Ground-state bootstrap of a soft mode with two components

On the whole of ℝ², with ħ = 1, H = ½(p_x² + p_y²) + V and
  V = (x² + y²) − 0.5(x² + y²)² + 0.25x²y² + 0.1(x² + y²)³ + (x + y) − 0.25x².
Bound the ground energy E₀ on both sides.

Bounds, including derived ones, are rounded outwards (lower ones down, upper ones up). Widths, growth factors and percentages come from the printed numbers, and keep two significant digits.

Expanded, V = 0.1x⁶ + 0.3x⁴y² + 0.3x²y⁴ + 0.1y⁶ − 0.5x⁴ − 0.75x²y² − 0.5y⁴ + 0.75x² + y² + x + y. The partial derivatives of V are
  V_x = 0.6x⁵ + 1.2x³y² + 0.6xy⁴ − 2x³ − 1.5xy² + 1.5x + 1
  V_y = 0.6x⁴y + 1.2x²y³ + 0.6y⁵ − 1.5x²y − 2y³ + 2y + 1
Stationarity, ⟨[H, O]⟩ = 0, gives
  O = xp_x: ⟨p_x²⟩ = 0.6⟨x⁶⟩ + 1.2⟨x⁴y²⟩ + 0.6⟨x²y⁴⟩ − 2⟨x⁴⟩ − 1.5⟨x²y²⟩ + 1.5⟨x²⟩ + ⟨x⟩
  O = yp_y: ⟨p_y²⟩ = 0.6⟨x⁴y²⟩ + 1.2⟨x²y⁴⟩ + 0.6⟨y⁶⟩ − 1.5⟨x²y²⟩ − 2⟨y⁴⟩ + 2⟨y²⟩ + ⟨y⟩
  O = p_x: 0.6⟨x⁵⟩ + 1.2⟨x³y²⟩ + 0.6⟨xy⁴⟩ − 2⟨x³⟩ − 1.5⟨xy²⟩ + 1.5⟨x⟩ + 1 = 0
  O = p_y: 0.6⟨x⁴y⟩ + 1.2⟨x²y³⟩ + 0.6⟨y⁵⟩ − 1.5⟨x²y⟩ − 2⟨y³⟩ + 2⟨y⟩ + 1 = 0
So E₀ = ⟨ε⟩, with ε = 0.4x⁶ + 1.2x⁴y² + 1.2x²y⁴ + 0.4y⁶ − 1.5x⁴ − 2.25x²y² − 1.5y⁴ + 1.5x² + 2y² + 1.5x + 1.5y.

Every state has ⟨O†O⟩ ≥ 0, and the ground state also has ⟨O†[H, O]⟩ ≥ 0, as O cannot lower its energy. For O = ∂_x + W, with a polynomial W, these are ⟨P⟩ ≥ 0 and ⟨N⟩ ≥ 0, where
  P = xV_x + W² − W_x, N = ½V_xx − 2WV_x + 0.5|∇W|², and likewise in the other variables.

From below:
  O = ∂_x + 0.55 + 0.25x − 0.47y + 0.02x² − 0.18xy + 0.07y² + 0.21x³ + 0.06x²y + 0.3xy² + 0.19y³: P₁ = 0.6441x⁶ + 0.0252x⁵y + 1.3296x⁴y² + 0.1158x³y³ + 0.7128x²y⁴ + 0.114xy⁵ + 0.0361y⁶ + 0.0084x⁵ − 0.0732x⁴y + 0.0198x³y² − 0.092x²y³ − 0.0264xy⁴ + 0.0266y⁵ − 1.8946x⁴ − 0.1746x³y − 1.3712x²y² − 0.2122xy³ − 0.1737y⁴ + 0.241x³ − 0.0428x²y + 0.5342xy² + 0.1432y³ + 0.9545x² − 0.553xy − 0.0021y² + 1.235x − 0.337y + 0.0525
  O = ∂_y + 0.73 + 0.02x + 0.92y + 0.05x² − 0.05xy − 0.01y² + 0.06x³ + 0.17x²y + 0.06y³: P₂ = 0.0036x⁶ + 0.0204x⁵y + 0.6289x⁴y² + 0.0072x³y³ + 1.2204x²y⁴ + 0.6036y⁶ + 0.006x⁵ + 0.011x⁴y − 0.0182x³y² + 0.0026x²y³ − 0.006xy⁴ − 0.0012y⁵ + 0.0049x⁴ + 0.1122x³y − 1.1857x²y² + 0.0034xy³ − 1.8895y⁴ + 0.0896x³ + 0.3382x²y − 0.0924xy² + 0.0692y³ − 0.0966x² − 0.0362xy + 2.6518y² + 0.0792x + 2.3632y − 0.3871
  ε − 0.5P₁ − 0.5P₂ = 0.07615x⁶ − 0.0228x⁵y + 0.22075x⁴y² − 0.0615x³y³ + 0.2334x²y⁴ − 0.057xy⁵ + 0.08015y⁶ − 0.0072x⁵ + 0.0311x⁴y − 0.0008x³y² + 0.0447x²y³ + 0.0162xy⁴ − 0.0127y⁵ − 0.55515x⁴ + 0.0312x³y − 0.97155x²y² + 0.1044xy³ − 0.4684y⁴ − 0.1653x³ − 0.1477x²y − 0.2209xy² − 0.1062y³ + 1.07105x² + 0.2946xy + 0.67515y² + 0.8429x + 0.4869y + 0.1673
This is −0.066 plus a sum of squares, whose exact Gram matrix has size 10.
Hence E₀ ≥ −0.066.

From above:
  O = ∂_x + 2.1x + 0.2y + 0.2y² + 0.1xy²: N₃ = −0.12x⁶y² − 0.24x⁴y⁴ − 0.12x²y⁶ − 0.24x⁵y² − 0.48x³y⁴ − 0.24xy⁶ − 2.52x⁶ − 0.24x⁵y − 4.64x⁴y² − 0.48x³y³ − 2.22x²y⁴ − 0.24xy⁵ + 0.8x³y² + 0.6xy⁴ + 9.9x⁴ + 0.8x³y + 7.82x²y² + 0.6xy³ + 0.305y⁴ − 0.72xy² − 9.3x² − 0.56xy − 0.86y² − 4.2x − 0.32y + 2.975
  O = ∂_y + 0.3x + 2.4y − 0.2xy − 0.1x²y: N₄ = 0.12x⁶y² + 0.24x⁴y⁴ + 0.12x²y⁶ + 0.24x⁵y² + 0.48x³y⁴ + 0.24xy⁶ − 0.36x⁵y − 3.18x⁴y² − 0.72x³y³ − 6.16x²y⁴ − 0.36xy⁵ − 2.88y⁶ − 0.6x³y² − 0.8xy⁴ + 0.305x⁴ + 0.9x³y + 9.42x²y² + 1.2xy³ + 11.1y⁴ + 0.02x³ + 0.2x²y + 0.84xy² − 0.97x² − 0.86xy − 12.58y² − 1.08x − 4.86y + 3.925
  −ε − 0.26N₃ − 0.26N₄ + 0.51V_x + 0.62V_y = 0.2552x⁶ + 0.156x⁵y + 0.8332x⁴y² + 0.312x³y³ + 0.9788x²y⁴ + 0.156xy⁵ + 0.3488y⁶ + 0.306x⁵ + 0.372x⁴y + 0.56x³y² + 0.744x²y³ + 0.358xy⁴ + 0.372y⁵ − 1.1533x⁴ − 0.442x³y − 2.2324x²y² − 0.468xy³ − 1.4653y⁴ − 1.0252x³ − 0.982x²y − 0.7962xy² − 1.24y³ + 1.1702x² + 0.3692xy + 1.4944y² + 0.6378x + 1.0868y − 0.664
This is −1.44 plus a sum of squares, whose exact Gram matrix has size 9.
Hence E₀ ≤ 1.44.

Give weight 1 to x and y and weight 3 to each momentum. Both conditions, for all O up to a total weight, and stationarity, for products of two such O, form a semidefinite program in the moments. Its least and greatest ⟨H⟩ bound E₀, and its duals are checked exactly. The width between the bounds is relative to the zero-point energy, E₀ − min V ≈ 1.66.

constraints | free moments | lower | upper | width | seconds
⟨V⟩ with position moments only | 27 | −1.5059 | none | — | 0.02
weight 3, without ⟨O†[H, O]⟩ ≥ 0 | 24 | −0.05 | none | — | 0.03
weight 3 (12 operators) | 33 | −0.05 | 0.98 | 0.62 | 0.07
weight 4 (21 operators) | 60 | 0.137 | 0.241 | 0.063 | 0.3
weight 5 (33 operators) | 94 | 0.15114 | 0.1571 | 0.0036 | 1
weight 6 (51 operators) | 126 | 0.152061 | 0.15229 | 1.4×10⁻⁴ | 4
weight 7 (75 operators) | 177 | 0.15208005 | 0.1520816 | 9.3×10⁻⁷ | 18
weight 8 (105 operators) | 240 | 0.15208029 | 0.15208031 | 1.2×10⁻⁸ | 66

Trial states give E₀ ≤ 0.228 (Hartree product) and E₀ ≤ 0.15208031 (44 oscillator states a variable). The bootstrap's upper bound passes the first at weight 5.

With constraints left out at weight 5, each bound's distance from the opposite end of the best interval, [0.15208029, 0.15208031], grows by the factor in brackets:

restriction | lower | upper
momenta appear in no product | 0.137 (×16) | 0.84 (×140)
no O above weight 3 mixes variables | 0.119 (×35) | 0.33 (×35)
⟨O†[H, O]⟩ ≥ 0 only to weight 4, stationarity kept | 0.1492 (×3.1) | 0.170 (×3.6)
no O of weight 5 acts on x | 0.1435 (×9.1) | 0.200 (×9.5)
no O of weight 5 acts on y | 0.1437 (×8.9) | 0.203 (×10)

The same constraints bound other means. The further columns are uncertified.

mean of | certified at weight 5 | a loose optimum at weight 3, without ⟨O†[H, O]⟩ ≥ 0 | Hartree product state
x | [−0.8368, −0.8310] | −0.76 | −0.81
y | [−0.5709, −0.5668] | −0.57 | −0.50
x² | [1.0705, 1.0799] | 1.00 | 1.01
y² | [0.6815, 0.6872] | 0.73 | 0.58
xy | [0.3993, 0.4042] | 0.34 | 0.41
x⁴ | [2.232, 2.257] | 2.39 | 1.97
p_x² | [0.7703, 0.7773] | 0.63 | 0.77

The covariance of x and y is in [−0.079, −0.066], so they are anticorrelated. A Gaussian with variances 0.3 and 0.31, centred at (−0.78, −0.51), gives E₀ ≤ 0.298, above the best upper bound by 8.8% of the zero-point energy. The harmonic approximation min V + ½Σω, with min V ≈ −1.506 and ω ≈ 1.30, 2.89, gives 0.589, which is provably too high.